The transverse-field Ising model on a polyhedron of 14 triangles and 2 quadrilaterals, at Γ = 4

With Pauli matrices on 11 sites, H = C − Γ Σ Xᵢ and C = Σ J ZᵢZⱼ over 25 bonds:
J = 2 on 5–6, 6–8
J = 1 on 1–10, 2–5, 2–10, 4–6, 5–10, 6–7, 8–9, 8–10, 9–10, 10–11
J = −1 on 1–2, 1–5, 2–3, 2–4, 3–4, 3–7, 3–9, 4–5, 4–7, 7–8, 7–9, 8–11, 9–11
Bound the lowest energy E₀.

Bounds are rounded outwards (lower ones down, upper ones up), and the values g(b) are rounded down before they are summed. Errors come from the printed bounds.

C is least, −23, in 2 configurations, such as {6,10} down, which frustrates 2–5, 8–9. So −23 − 11×4 = −67 ≤ E₀ ≤ −44, the energy with every X = 1. Give each site half of its bonds' energy, of size at most ½Σ|J|. Xᵢ anticommutes with that, so E₀ ≥ −2×√(4² + 1.5²) − √(4² + 2²) − 4×√(4² + 2.5²) − 4×√(4² + 3²) ≥ −51.885.

No off-diagonal element is positive, so E₀ ≥ min Hψ/ψ over configurations, for any ψ > 0 (Barta). Take ψ = r^(C/2) with r = 0.8823. If flipping site i raises C by 2bᵢ, then Hψ/ψ = Σ g(bᵢ) with g(b) = −b/2 − 4×0.8823ᵇ, which is at least −4.887 at b = 6, −4.639 at 5, −4.424 at 4, −4.248 at 3, −4.114 at 2, −4.03 at 1, −4 at 0, −4.034 at −1, −4.139 at −2, −4.324 at −3, −4.601 at −4, −4.982 at −5, −5.48 at −6. The worst configuration at each value of C:
C | configurations | down spins of the worst | Hψ/ψ
−23 | 2 | {6,10} | 2g(6) + 2g(5) + 3g(4) + 4g(3) ≥ −49.316
−17 | 8 | {2,6,10} | 2g(6) + g(5) + 2g(4) + 3g(3) + g(2) + g(1) + g(−3) ≥ −48.473
−15 | 10 | {3,6,10} | 2g(6) + 2g(4) + 4g(3) + 2g(1) + g(−4) ≥ −48.275
−13 | 12 | {4,6,10} | g(6) + 2g(4) + 4g(3) + 2g(2) + g(1) + g(−5) ≥ −47.967
−11 | 42 | {6} | g(6) + 2g(5) + g(4) + 2g(2) + 4g(1) + g(−6) ≥ −48.417
−9 | 96 | {1,2,4,5,7,8,9} | g(6) + 2g(4) + 3g(3) + g(2) + g(1) + g(−1) + g(−3) + g(−4) ≥ −47.582
−7 | 126 | {5,6,8,10} | 2g(5) + g(4) + 2g(3) + g(2) + 2g(1) + g(−2) + 2g(−4) ≥ −47.713
−5 | 168 | {2,5,6,10} | g(5) + g(4) + 2g(3) + 3g(2) + g(1) + g(−1) + g(−5) + g(−6) ≥ −48.427
−3 | 250 | {3,6} | g(6) + 2g(3) + 2g(2) + 2g(1) + 2g(−1) + g(−4) + g(−6) ≥ −47.82
−1 | 284 | {4,6} | g(4) + g(3) + 2g(2) + 3g(1) + g(0) + g(−1) + g(−5) + g(−6) ≥ −47.486
1 | 286 | {} | g(4) + 2g(3) + 4g(1) + 2g(−2) + 2g(−6) ≥ −48.278
3 | 284 | {2,5,6,8,10} | g(5) + g(3) + g(2) + 2g(1) + g(0) + g(−1) + g(−2) + g(−4) + g(−5) + g(−6) ≥ −48.297
5 | 206 | {2,5,6,7,10} | g(3) + 2g(2) + g(1) + 2g(0) + 2g(−1) + 2g(−5) + g(−6) ≥ −48.018
7 | 120 | {2,5,6,7,9,10} | g(4) + g(1) + 2g(0) + 3g(−1) + g(−2) + g(−3) + g(−5) + g(−6) ≥ −47.481
9 | 88 | {3} | 4g(1) + 2g(−1) + 2g(−2) + g(−4) + 2g(−6) ≥ −48.027
11 | 48 | {1,3,4,7} | 3g(1) + g(0) + g(−1) + g(−2) + g(−3) + 2g(−4) + g(−5) + g(−6) ≥ −48.251
13 | 14 | {2,5,6,8,9,10} | 2g(1) + g(0) + 2g(−1) + 2g(−2) + 2g(−5) + 2g(−6) ≥ −49.33
15 | 4 | {2,4,5,6,8,9,10} | 4g(−1) + 2g(−2) + g(−3) + 2g(−4) + g(−5) + g(−6) ≥ −48.402
So Barta's bound is E₀ ≥ −49.33.

The eigenvector certifies −46.25865 ≤ E₀ ≤ −46.25864. It has mean X ≈ 0.93, and weight ≈ 0.027 on the 2 minima of C. Optimized Barta and Rayleigh bounds, with sizes counted after symmetry, and errors from that upper end relative to the 2.25864 that it gains below −44:
  log ψ ∝ C (1 parameter): −49.317 (135%) and −46.171 (3.9%)
  a weight per bond (13 parameters, 0.1 s): −47.825 (69%) and −46.194 (2.9%)
  + ZᵢZⱼ at distance 2 (30 parameters, 0.4 s): −46.733 (21%) and −46.2563 (0.10%)
  + all ZᵢZⱼ (31 parameters, 0.2 s): −46.605 (15%) and −46.2570 (0.073%)
  + any function of each bᵢ (51 parameters, 0.6 s): −46.376 (5.2%) and −46.25829 (0.015%)
Minimizing ⟨H⟩ subject only to ⟨O†O⟩ ≥ 0 needs no enumeration. It gives −46.407 (6.6%; 100 moments) with O spanned by 1 and single Paulis, −46.407 (6.6%; 312 moments) with bond ZZ too and −46.2641 (0.24%; 2640 moments, 8 s) with all bond strings.

The two simple lower bounds at other fields, each retuned, with wC shared out among the sites and the rest bounded by C's minimum:
Γ | w | anticommutation ≥ | r | Barta ≥ | E₀ ≤
0.25 | 0.15 | −24.48 | 0.54 | −23.26 | −23.08
1 | 0.65 | −28.89 | 0.699 | −25.65 | −24.41
3 | 1 | −42.91 | 0.8497 | −39.97 | −36.41
10 | 1 | −113.42 | 0.9505 | −112.11 | −110.80